The ground-state spin of Mn₇ as a ring of 7 with third-neighbour bonds

All 7 sites are Mn²⁺ (s = 5/2). H = Σ J Sᵢ·Sⱼ over 14 bonds (model values, cm⁻¹):
J = 6 on 1–2, 1–7, 2–3, 3–4, 3–6, 3–7, 4–5, 4–7, 5–6, 6–7
J = 3 on 1–4, 1–5, 2–5, 2–6
Without diagonalizing, which total spin from 1/2 to 35/2 has the least energy E(S)? M is the total Sᶻ.

Bounds are rounded outwards (lower ones down, upper ones up). Differences and the percentage come from the printed bounds.

Lieb–Mattis fails on the loop 1–2–5–1, with its 3 antiferromagnetic bonds. A best collinear state turns 2, 4, 6 down and frustrates 1–5, 1–7, 2–6, 3–7, for an energy −450 + 2×112.5 = −225 and |M| = 5/2.

S(A) sums the spins on the sites A, and a ⊗ b → c gives the sizes of two spins and of their sum. In a coupled state Sᵢ acts as gᵢS(A) (projection theorem), with g = 1 at first. Joining A to B adds the energy K times the product S(A)·S(B), where K = Σ J gᵢgⱼ over the bonds between them:
  Align S(2,7) to 5: g = 1/2.
  Align S(4,6) to 5: g = 1/2.
  S₁ with S(2,7), 5/2 ⊗ 5 → 5/2: product (8.75 − 8.75 − 30)/2 = −15, K = 2×6×(1/2) = 6, energy −90; g scales by (8.75 − 15)/8.75 = −5/7 and 12/7.
  S(4,6) with S₅, 5 ⊗ 5/2 → 5/2: product (8.75 − 30 − 8.75)/2 = −15, K = 2×6×(1/2) = 6, energy −90; g scales by (30 − 15)/8.75 = 12/7 and −5/7.
  S(1,2,7) with S(4,5,6), 5/2 ⊗ 5/2 → 3: product (12 − 8.75 − 8.75)/2 = −2.75, K = 2×3×(−5/7)×(6/7) + 3×(−5/7)×(−5/7) + 3×(6/7)×(6/7) + 2×6×(6/7)×(6/7) = 435/49, energy −4785/196; g scales by 1/2 and 1/2.
  S(1,2,4,5,6,7) with S₃, 3 ⊗ 5/2 → 1/2: product (0.75 − 12 − 8.75)/2 = −10, K = 4×6×(3/7) = 72/7, energy −720/7.
So min E ≤ −2×90 − 4785/196 − 720/7 < −307.27, with S = 1/2. A matrix-product state certifies E(1/2) ≤ −332.31. Any sector with a lower bound above that is out.

Split H − 33M into solvable pieces, whose minima add up to a lower bound. M′ is a piece's own M:
  3 S₁·S₂ − 9M′ is least at 5/2 ⊗ 5/2 → 2: 3×(−5.75) − 9×2 = −35.25
  3 S₁·S₇ − 6M′ is least at 5/2 ⊗ 5/2 → 1: 3×(−7.75) − 6×1 = −29.25; likewise S₂·S₃
  3 S₃·S₄ − 6M′ is least at 5/2 ⊗ 5/2 → 1: 3×(−7.75) − 6×1 = −29.25; likewise S₆·S₇
  6 S₄·S₅ − 12M′ is least at 5/2 ⊗ 5/2 → 1: 6×(−7.75) − 12×1 = −58.5; likewise S₅·S₆
  1.5 S(1,2,5)² − 9M′ is least at spin 5/2: 1.5×8.75 − 9×(5/2) = −9.375
  1.5 S(1,4,7)² − 9M′ is least at spin 5/2: 1.5×8.75 − 9×(5/2) = −9.375; likewise S(2,3,6)²
  1.5 S(3,4,7)² − 6M′ is least at spin 3/2: 1.5×3.75 − 6×(3/2) = −3.375; likewise S(3,6,7)²
Bonds in several pieces get their full J: 2×3 = 6 on 1–2, 1–7, 3–4, 3–6, 3–7 (and bonds equivalent by symmetry). The pieces' fields total 3×9 + 6 = 33 on 1, 2; 9 + 4×6 = 33 on 3, 7; 12 + 9 + 2×6 = 33 on 4, 6; 2×12 + 9 = 33 on 5. Subtract the squares' s(s+1) terms, 196.875. The sum is −35.25 − 2×29.25 − 2×29.25 − 2×58.5 − 9.375 − 2×9.375 − 2×3.375 − 196.875 = −501, so at M = S, E(S) ≥ −501 + 33S. That reaches −332.31 at S ≈ 5.11, and excludes S ≥ 11/2.

A moment bound minimizes ⟨H⟩ requiring only ⟨O†O⟩ ≥ 0 for spin polynomials O of a given degree (at degree 3, scalars and vectors on connected sites), and that S² acts as S(S+1) in the moments used. Optimality adds two facts about a sector's lowest state: ⟨[H, Sᵢ·Sⱼ×Sₖ]⟩ = 0, and ⟨[O, [H, O]]⟩ ≥ 0 for O = Σ c Sᵢ·Sⱼ. Certified bounds on E(S) (costs are for S = 1/2), with a dash where one wasn't run:
S | multiplets | degree 1 (12 moments, <0.1 s) ≥ | degree 2 (135, <0.1 s) ≥ | + optimality (135, 0.2 s) ≥ | + degree 3 (925, 2 s) ≥ | trial ≤
1/2 | 1050 | −394.44 | −335.10 | −334.57 | −332.34 | −332.31
3/2 | 1974 | −387.41 | −328.62 | −328.01 | −325.13 | −324.44
5/2 | 2666 | −375.69 | −317.07 | – | – | –
7/2 | 3060 | −359.28 | −300.75 | – | – | –
9/2 | 3150 | −338.17 | −279.60 | – | – | –
The spins not listed are already excluded.

Degree 1 removes none; degree 2 removes S = 3/2 to 9/2. E(1/2) is enclosed to 0.03 cm⁻¹ (0.0090% of 332.31). So the ground state has S = 1/2, and not the collinear 5/2. The lowest level of another spin lies between −325.13 + 332.31 = 7.18 and −324.44 + 332.34 = 7.9 cm⁻¹ higher.

Uncertified, symmetrized ⟨Sᵢ·Sⱼ⟩ at S = 1/2 in the last relaxation (trial state in brackets), for one bond of each symmetry class: −6.51 (−6.51) on 1–2, 0.35 (0.35) on 1–4, −1.83 (−1.83) on 1–5, −6.75 (−6.75) on 1–7, −5.65 (−5.65) on 3–4, −3.44 (−3.43) on 3–6, −1.32 (−1.32) on 3–7, −7.21 (−7.21) on 4–5.